Freezing one spin at a time: a lower bound for a seven-site cluster with 10 bonds in the attractive Hubbard model

The seven sites have one orbital each, and the 10 bonds are 1–2–3–4–5, 6–7, 1–4, 2–5, 2–6, 2–7 and 4–6. The Hamiltonian is H = −Σ tᵢⱼhᵢⱼ + U Σ nᵢ↑nᵢ↓, where hᵢⱼ = Σσ (c†ᵢσ cⱼσ + h.c.) hops along a bond. The hopping tᵢⱼ is −1.5 on 2–7, and −1 on the other bonds, with U = −2.

We bound E₀, the lowest energy of this finite lattice model with eight electrons, from below using only 7×7 matrices.

Bounds are rounded outwards (lower ones down, upper ones up), unless marked “about”. Gaps and percentages come from the printed numbers.

The one-electron levels are −2.905, −1.457, 0 (three times), 1.080 and 3.282, so eight free electrons leave an open shell, with four in the three orbitals at 0. Minimizing the one-body part and the interaction separately gives about −16.72. From above, the best determinant found gives −14.061 and a Lanczos vector of spin 0 over 1225 determinants gives E₀ ≤ −14.506, a correlation energy of 0.445.

Every multiplet has a state with four electrons of each spin. Write H = H↑ + H↓, where H↑ has the up spins' one-body terms and half of the interaction. The down electrons don't move in H↑ (a Falicov–Kimball model), so its minimum is found by freezing them on four sites, lowering those by 1, and filling the lowest four levels. H↓ has the same minimum. There are 35 patterns, in 15 symmetry classes, and all were bounded in interval arithmetic in <0.01 s. These are the lowest eight and the highest two. A bond is cut if just one of its ends holds a frozen electron.

frozen on | equivalent patterns | bonds cut | moving electrons there | energy ≥
{1, 3, 5, 7} | 1 | 8 | 3.16 | −7.3895
{1, 2, 3, 6} | 3 | 6 | 3.14 | −7.3492
{1, 2, 4, 6} | 3 | 6 | 3.14 | −7.3330
{1, 3, 6, 7} | 3 | 7 | 3.16 | −7.3320
{1, 2, 3, 5} | 1 | 5 | 2.97 | −7.2411
{1, 2, 3, 7} | 3 | 5 | 3.00 | −7.2199
{1, 4, 6, 7} | 3 | 5 | 3.03 | −7.2192
{1, 3, 5, 6} | 1 | 9 | 3.04 | −7.2127
{1, 3, 4, 7} | 3 | 6 | 2.87 | −7.0846
{2, 4, 6, 7} | 1 | 6 | not unique | −6.9236

With {1, 3, 5, 7} frozen, the filled levels are −3.366, −2.023 and −1 (twice), and the next is −0.179. Before rounding, the filled levels add up to the table's first energy, so E₀ ≥ 2×(−7.3895) = −14.7790. That closes 88% of the distance from −16.72 to the upper bound and leaves 61% of the correlation energy.

Nothing yet makes the frozen and the moving electrons share one density, as the two spins do at Sᶻ = 0 in any multiplet. Adding Σ wᵢ(nᵢ↑ − nᵢ↓) to H↑ and subtracting it from H↓ leaves H unchanged, and keeps the halves mirror images. A moving electron now pays wᵢ and a frozen one −wᵢ. The table gives mean densities per spin and site for the pattern above, each rounded on its own, and tuned values of w, with w₁ = 0.

equivalent sites | frozen | moving | trial state | w
1, 3, 5 | 1 | 0.83 | 0.58 | 0
2 | 0 | 0.33 | 0.58 | 0.16
4 | 0 | 0.28 | 0.45 | 0.13
6 | 0 | 0.23 | 0.71 | 0.14
7 | 1 | 0.68 | 0.52 | 0.25

lowest patterns now | bonds cut | filled levels' sum ≥ | Σw over the pattern | energy ≥
{1, 2, 4, 6} | 6 | −6.9210 | 0.43 | −7.3510
{1, 3, 5, 7} | 8 | −7.1005 | 0.25 | −7.3505
{1, 2, 6, 7} | 4 | −6.7987 | 0.55 | −7.3487
{1, 3, 6, 7} | 7 | −6.9572 | 0.39 | −7.3472
{1, 4, 6, 7} | 5 | −6.7831 | 0.52 | −7.3031
{1, 2, 3, 7} | 5 | −6.8760 | 0.41 | −7.2860

So E₀ ≥ 2×(−7.3510) = −14.7020, and the gap shrinks by 28%, to 44% of the correlation energy. For other U and electron numbers N the same steps give:

U | N | a lowest pattern at w = 0 | bonds cut | E₀ ≥ | with tuned w | E₀ ≤ (determinant)
−4 | 8 | {1, 3, 5, 7} | 8 | −21.350 | −21.244 | −20.024
0.5 | 8 | {2, 4, 6, 7} | 6 | −7.914 | −7.813 | −7.723
2 | 8 | {2, 4, 6, 7} | 6 | −5.572 | −5.336 | −4.857
4 | 8 | {1, 2, 4, 6} | 6 | −2.692 | −2.457 | −1.525
8 | 8 | {1, 2, 4, 6} | 6 | 2.167 | 2.513 | 3.969
16 | 8 | {1, 2, 4, 6} | 6 | 10.903 | 11.227 | 12.706
−2 | 2 | {2} | 5 | −6.572 | −6.326 | −6.211
−2 | 4 | {2, 7} | 5 | −10.799 | −10.510 | −10.256
−2 | 6 | {2, 4, 6} | 8 | −12.925 | −12.746 | −12.218
−2 | 10 | {1, 2, 3, 5, 6} | 6 | −16.839 | −16.522 | −16.237
−2 | 12 | {1, 3, 4, 5, 6, 7} | 5 | −17.288 | −17.036 | −16.946